The order of the low levels of two electrons on charges 3/2, 3/2, 1/2 and 3/2 (60° rhombus, R = 1.5 bohr)

Two electrons move in the continuum around fixed point charges: X(1), X(2), X(3) and X(4) go round a rhombus of side R, whose angle at X(1) is 60°, where R = 1.5. In atomic units Ĥ = h₁ + h₂ + 1/r₁₂, with h = −∇²/2 − (3/2)/r_X(1) − (3/2)/r_X(2) − (1/2)/r_X(3) − (3/2)/r_X(4). Energies omit the Coulomb energy among the centres, 2·(3/4)/1.5 + 3·(9/4)/1.5 + (3/4)/2.598 ≈ 5.789. The point group is C2v, with X(1) at (0, 0, 1.04), X(2) at (0, 0.75, −0.26), X(3) at (0, 0, −1.56) and X(4) at (0, −0.75, −0.26). Levels are numbered 1¹A₁, 2¹A₁, … in each sector. How much of their order can be proved?

Bounds are rounded outwards (lower ones down, upper ones up). Gaps come from the printed numbers.

The states of h below −0.61 are counted by the eigenvalues above 1 of its Birman–Schwinger kernel. Expanding that in 1540 Sturmians, with a bound on the rest, shows that eigenvalue number 30 is at most 0.959, so there are only 29: 12×a₁ + 7×b₂ + 7×b₁ + 3×a₂. Gaussian orbitals |i⟩ approximate those, and 4×a₁ + 2×b₂ + b₁ + a₂ more allow for correlation. Bounds on their residuals prove h ≥ Σ eᵢ|i⟩⟨i| − 0.61(1 − P), where P projects on all 37. These are the main ones used below, with their radius about the centre of charge, their mean inverse distance from each kind of centre (which shows where they sit) and their e:

orbital | √⟨r²⟩ | ⟨1/r_X(1)⟩ | ⟨1/r_X(2)⟩ | ⟨1/r_X(3)⟩ | e
1a₁ | 1.04 | 1.01 | 1.13 | 0.62 | −3.890
2a₁ | 1.41 | 1.36 | 0.79 | 0.62 | −2.757
1b₂ | 1.32 | 0.64 | 1.20 | 0.59 | −2.754
1b₁ | 1.72 | 0.62 | 0.66 | 0.50 | −2.012
3a₁ | 2.2 | 0.53 | 0.61 | 0.82 | −1.723
4a₁ | 2.3 | 0.58 | 0.56 | 0.53 | −1.538
2b₂ | 2.3 | 0.59 | 0.55 | 0.43 | −1.422

Without repulsion a configuration has its bare energy, the sum of its e. A state with an electron outside P is only known to lie above −3.890 − 0.61 = −4.500, a ceiling on every bound from these orbitals. Bazley's projection restores part of the repulsion: by Cauchy–Schwarz, 1/r₁₂ is at least the operator that is (Q r₁₂ Q)⁻¹ on a set Q of configurations and 0 elsewhere, so that replacement lowers every level. Here Q holds all 1369 products, and the true Ĥ in the same space gives upper bounds (32 s). Each gap is relative to the level's distance below the one-electron ion at −3.888.

level | leading configuration (uncertified) | its bare energy | lower | upper | gap
1¹A₁ | (1a₁)² 97% | −3.890 − 3.890 = −7.780 | −6.938 | −6.894 | 1.5%
1³A₁ | 1a₁ 2a₁ 99% | −3.890 − 2.757 = −6.647 | −6.062 | −6.048 | 0.65%
1³B₂ | 1a₁ 1b₂ 99% | −3.890 − 2.754 = −6.644 | −6.047 | −6.032 | 0.70%
2¹A₁ | 1a₁ 2a₁ 94% | −3.890 − 2.757 = −6.647 | −5.822 | −5.768 | 2.9%
1¹B₂ | 1a₁ 1b₂ 93% | −3.890 − 2.754 = −6.644 | −5.775 | −5.716 | 3.2%
1³B₁ | 1a₁ 1b₁ 97% | −3.890 − 2.012 = −5.902 | −5.364 | −5.341 | 1.6%
1¹B₁ | 1a₁ 1b₁ 93% | −3.890 − 2.012 = −5.902 | −5.278 | −5.228 | 3.7%
2³A₁ | 1a₁ 3a₁ 94% | −3.890 − 1.723 = −5.613 | −5.149 | −5.136 | 1.0%
3¹A₁ | 1a₁ 3a₁ 80% | −3.890 − 1.723 = −5.613 | −5.113 | −5.090 | 1.9%
4¹A₁ | 1a₁ 4a₁ 73% | −3.890 − 1.538 = −5.428 | −4.990 | −4.970 | 1.8%
3³A₁ | 1a₁ 4a₁ 92% | −3.890 − 1.538 = −5.428 | −4.970 | −4.951 | 1.8%
2¹B₂ | 2a₁ 1b₂ 50% | −2.757 − 2.754 = −5.511 | −4.949 | −4.935 | 1.3%
2³B₂ | 2a₁ 1b₂ 99% | −2.757 − 2.754 = −5.511 | −4.938 | −4.922 | 1.5%
3³B₂ | 1a₁ 2b₂ 93% | −3.890 − 1.422 = −5.312 | −4.857 | −4.839 | 1.9%

The same calculation puts every other level at −4.789 or above, so exactly 7·1 + 7·3 = 28 states lie lower, counting each level's spin and spatial degeneracy. The proved order is 1¹A₁ < 1³A₁ < 1³B₂ < {2¹A₁, 1¹B₂} < 1³B₁ < 1¹B₁ < 2³A₁ < 3¹A₁ < {4¹A₁, 3³A₁} < {2¹B₂, 2³B₂} < 3³B₂, with overlapping enclosures in braces. Repulsion puts 3³A₁ below 2³B₂, although 1a₁ 4a₁ starts 0.083 above 2a₁ 1b₂.

Separate Temple–Lehmann bounds with correlated Gaussians narrow 1¹A₁ to [−6.8994654, −6.8994382], 1³A₁ to [−6.0494868, −6.0494386], 1³B₂ to [−6.0334728, −6.0334421] and 2¹A₁ to [−5.77544, −5.77514]. That sharpens the order to 1¹A₁ < 1³A₁ < 1³B₂ < 2¹A₁ < 1¹B₂ < 1³B₁ < 1¹B₁ < 2³A₁ < 3¹A₁ < {4¹A₁, 3³A₁} < {2¹B₂, 2³B₂} < 3³B₂.

Where one configuration makes up at least half of both a triplet and a singlet of the same symmetry, the best of these enclosures test Hund's rule. The means are those of the pure configuration in each spin:

configuration | levels | ⟨r₁₂⟩ | ⟨1/r₁₂⟩ | singlet − triplet | lower level
1a₁ 2a₁ | 1³A₁, 2¹A₁ | 1.86, 1.35 | 0.613, 0.980 | [0.2739986, 0.2743468] | triplet
1a₁ 1b₂ | 1³B₂, 1¹B₂ | 1.82, 1.29 | 0.626, 1.04 | [0.2584421, 0.3174728] | triplet
1a₁ 1b₁ | 1³B₁, 1¹B₁ | 1.99, 1.73 | 0.582, 0.740 | [0.063, 0.136] | triplet
1a₁ 3a₁ | 2³A₁, 3¹A₁ | 2.31, 2.24 | 0.504, 0.615 | [0.023, 0.059] | triplet
1a₁ 4a₁ | 3³A₁, 4¹A₁ | 2.37, 2.32 | 0.497, 0.570 | [−0.039, 0.000] | undecided
2a₁ 1b₂ | 2³B₂, 2¹B₂ | 1.89, 1.79 | 0.603, 0.727 | [−0.027, 0.003] | undecided